O(4) quantum rotors on the square bilayer

Each site of the infinite square bilayer (one layer directly above the other) has a unit vector n with 4 components, whose squared angular momentum L² has levels l(l + 2). A site has 4 in-plane bonds and 1 interlayer bond.
H = ½ Σ L_i² − Σ_in-plane n_i·n_j − 2 Σ_interlayer n_i·n_j.
Bound the ground-state energy per site, e.

Bounds are rounded outwards (lower ones down, upper ones up). Gaps come from the printed bounds.

Write the coupling as −3n·γn, where the matrix γ has 1/6 on in-plane bonds and 1/3 on interlayer bonds. Then −1 ≤ γ ≤ 1, and dropping L² gives e ≥ −3. Next give each bond the share |γ_ij| of its ends' kinetic energy. Its ground state is rotation invariant, and there it is |γ_ij| times the pendulum L² − 6 cos θ, with cos θ = n_i·n_j, which is tridiagonal on the zonal harmonics C_l, since cos θ C_l = ((l + 2)C_(l+1) + l C_(l−1))/(2l + 2). Its off-diagonal entries are negative, so putting any positive numbers in place of the C_l bounds it by the least ratio of a row's value to its C_l. Successive ratios C_l/C_(l−1) = 0.357, 0.209, 0.135, 0.107, 1, 1, … give at least −2.143. The shares add up to ½ per site, so e ≥ −1.072.

Completing a square gives L_i² ≥ div F_i − F_i² for any tangent field F_i. For a matrix B = b(γ), let F_i be the part of (Bn)_i tangent to the sphere, and s = n_i·(Bn)_i. Then L_i² ≥ 3(B_ii − s) + s² − (Bn)_i², and s² − 3s ≥ −9/4. What is left of H is a quadratic form in unit vectors, which its extreme eigenvalue bounds, so
e ≥ (3/2) tr b − 9/8 − ½ max(b² + 6γ),
with the trace taken per site and the maximum over −1 ≤ γ ≤ 1. Closed walks, with steps u = 1/6 and v = 1/3, give tr γ² = 4u² + v² = 2/9, tr γ⁴ = 36u⁴ + 24u²v² + v⁴ = 37/324 and tr γ⁶ = 400u⁶ + 540u⁴v² + 60u²v⁴ + v⁶ = 56/729, while tr γ = tr γ³ = tr γ⁵ = 0.
b = 2.27 − 1.32γ has tr b = 2.27 and b² + 6γ = 5.1529 + 0.0072γ + 1.7424γ² ≤ 6.903, so e ≥ −1.172.
b = 2.48 − 1.37γ − 0.61γ² has tr b ≈ 2.34444 and b² + 6γ = 6.1504 − 0.7952γ − 1.1487γ² + 1.6714γ³ + 0.3721γ⁴ ≤ 6.254, so e ≥ −0.736.
b = 2.48 − 1.2γ − 0.55γ² − 0.35γ³ has tr b ≈ 2.35778 and b² + 6γ = 6.1504 + 0.048γ − 1.288γ² − 0.416γ³ + 1.1425γ⁴ + 0.385γ⁵ + 0.1225γ⁶ ≤ 6.151, so e ≥ −0.664.
The spherical model's b = √(6 − 6γ) has tr b ≥ 2.36067 by Gauss quadrature, so e ≥ −0.584, which is the spin-wave energy less 9/8.

From above, independent rotors with |ψ|² = exp(κ cos θ) have ⟨cos θ⟩ = m(κ) = I₂(κ)/I₁(κ) and energy (3/8)κm − 3m². At κ = 3.3, m = 0.5989 and e ≤ −0.334. The bound from a Jastrow state, |ψ|² = exp(−0.49 × potential energy), is only −0.236.

The table collects the lower bounds, by the degree of b. Gaps to −0.334 are relative to the best trial state's |e|, 0.334.
method | e ≥ | gap | seconds
single bonds | −1.072 | 221% | –
degree 1 | −1.172 | 251% | 0.005
degree 2 | −0.736 | 120% | 0.008
degree 3 | −0.664 | 99% | 0.008
degree 5 | −0.609 | 82% | 0.03
degree 8 | −0.593 | 78% | 0.05
square root | −0.584 | 75% | 0.1
So −0.584 ≤ e ≤ −0.334. Second-order perturbation theory gives −(2 × 1 + 1/2 × 4)/12 ≈ −0.333, above a trial state. Spin waves give −3 + 3/2 × 2.361 ≈ 0.54, above a trial state.

With the coupling scaled, and the better lower bound's gap relative to the size of the upper bound:
factor | e ≥ (bonds) | e ≥ (square root) | e ≤ | state | gap
1/8 | −0.02325 | −0.00698 | −0.00515 | Jastrow | 36%
1/4 | −0.0908 | −0.0283 | −0.0200 | Jastrow | 42%
1/2 | −0.332 | −0.121 | −0.073 | Jastrow | 66%
2 | −3.00 | −2.12 | −1.77 | product | 20%
4 | −7.48 | −6.05 | −5.61 | product | 7.8%
16 | −38.31 | −34.97 | −34.24 | product | 2.1%